Two atoms in a one-dimensional trap with a point barrier

Atoms A and B of masses 1 and 4 move on a continuous line, each in a harmonic trap with ħ = ω = 1, at whose centre sits a fixed point barrier C. Pairs repel by gδ(x − x′), with g(AB) = 5, g(AC) = 1 and g(BC) = 3. E is the lowest level of odd parity.

Bounds are rounded outwards (lower ones down, upper ones up). Gaps come from the printed numbers.

In mass-scaled coordinates this is a plane oscillator, where a pair of reduced mass μ makes a δ line of strength γ = g√μ: 5√(4/5) = 4.4721 for AB, 1√1 = 1.0000 for AC and 3√4 = 6.0000 for BC. Each ordering fills a wedge of angle φ, with cos²φ = (4/5) × 1/1² = 4/5 (26.565°) for BAC, cos²φ = (4/5) × 4/4² = 1/5 (63.435°) for ABC and φ = 90° for ACB. Free levels are 2, 2, 4, 4, 4, 4, 6, 6, …, and hard cores on all three pairs give 1 + 180°/90.000° in ACB, so 2 ≤ E ≤ 3.

In the free states with (1, 0) and (0, 1) quanta along and across AB, √π V = 4.4721 × [[1, 0], [0, 0]] + 1.0000 × [[4/5, 2/5], [2/5, 1/5]] + 6.0000 × [[1/5, −2/5], [−2/5, 4/5]] ≈ [[6.472, −2.000], [−2.000, 5.000]], with eigenvalues 3.605 and 7.867, so first order estimates 2 + 3.605/√π = 4.034, beyond even the hard-core value.

Weinstein weakens each line by letting it act on only n Hermite modes. With G their free resolvent, each negative eigenvalue of 1/γ + G(ε) is a level lifted above ε. Take ε = 2.63 and the mode x exp(−x²/2), which leaves 1.13 for the motion across. On one line G = Γ(−0.315)/2Γ(0.185) = −0.4211. Between lines whose directions differ by θ, √π G = Σⱼ C(2j, j) 4⁻ʲ cos²ʲ⁻¹θ (cos²θ − 2j sin²θ)/(2j + 2 − ε):
AB and AC, θ = 26.565°: √(4/5) × [−1/0.63 + (1/5)/1.37 − (2/25)/5.37 − (14/125)/7.37 + …], so the whole series gives G = −0.7732
AB and BC, θ = 63.435°: √(1/5) × [−1/0.63 − (7/10)/1.37 − (9/40)/3.37 − (23/400)/5.37 − (217/16000)/7.37 + …], so G = −0.5495
AC and BC, θ = 180° − 90.000°: G = 0 at a right angle.
On AB, AC and BC, 1/γ + G = [[0.2236 − 0.4211, −0.7732, −0.5495], [−0.7732, 1.0000 − 0.4211, 0], [−0.5495, 0, 0.1667 − 0.4211]], with eigenvalues −0.989, −0.0057 and 1.12. Of two free levels under 2.63, none can stay, so E ≥ 2.63. At 2.68, [[−0.122, −0.712, −0.525], [−0.712, 0.654, 0], [−0.525, 0, −0.179]] lifts one of two, too few.

Rayleigh–Ritz with polynomials in each wedge's polar coordinates gives upper bounds. Gaps are relative to the shift from 2, about 0.638.
n | trial functions | lower | upper | gap | time
1 | 6 | 2.63 | 2.80 | 27% | 70 ms
2 | 18 | 2.6366 | 2.6424 | 0.91% | 0.096 s
4 | 60 | 2.63741 | 2.63767 | 0.041% | 0.16 s
8 | 126 | 2.637576 | 2.637628 | 0.0082% | 0.25 s
16 | 270 | 2.637613 | 2.637625 | 0.0019% | 0.64 s
32 | 432 | 2.6376223 | 2.6376247 | 0.00038% | 2.2 s
So 2.6376223 ≤ E ≤ 2.6376247. Eight modes give 2.392 without AB (whose trial ⟨V⟩ is 0.019), 2.416 without AC (whose trial ⟨V⟩ is 0.128) and 2.060 without BC (whose trial ⟨V⟩ is 0.064).

The same methods enclose the other low levels of this symmetry.
level | free | bounds (lower at n = 8) | all cores hard
second | 2 | [3.482087, 3.482163] | 1 + 180°/63.435° ≈ 3.838 in ABC
third | 4 | [4.375562, 4.375577] | 3 + 180°/90.000° ≈ 5.000 in ACB
fourth | 4 | [4.59807, 4.59822] | 1 + 360°/90.000° ≈ 5.000 in ACB
fifth | 4 | [5.40510, 5.40543] | 3 + 180°/63.435° ≈ 5.838 in ABC
sixth | 4 | [5.585497, 5.585512] | 1 + 360°/63.435° ≈ 6.675 in ABC

Scaling all couplings:
g(AB), g(AC), g(BC) | lower at n = 16 | upper
0.5, 0.1, 0.3 | 2.1670751 | 2.1670753
2.5, 0.5, 1.5 | 2.4826266 | 2.4826311
10, 2, 6 | 2.769136 | 2.769154
50, 10, 30 | 2.939624 | 2.939636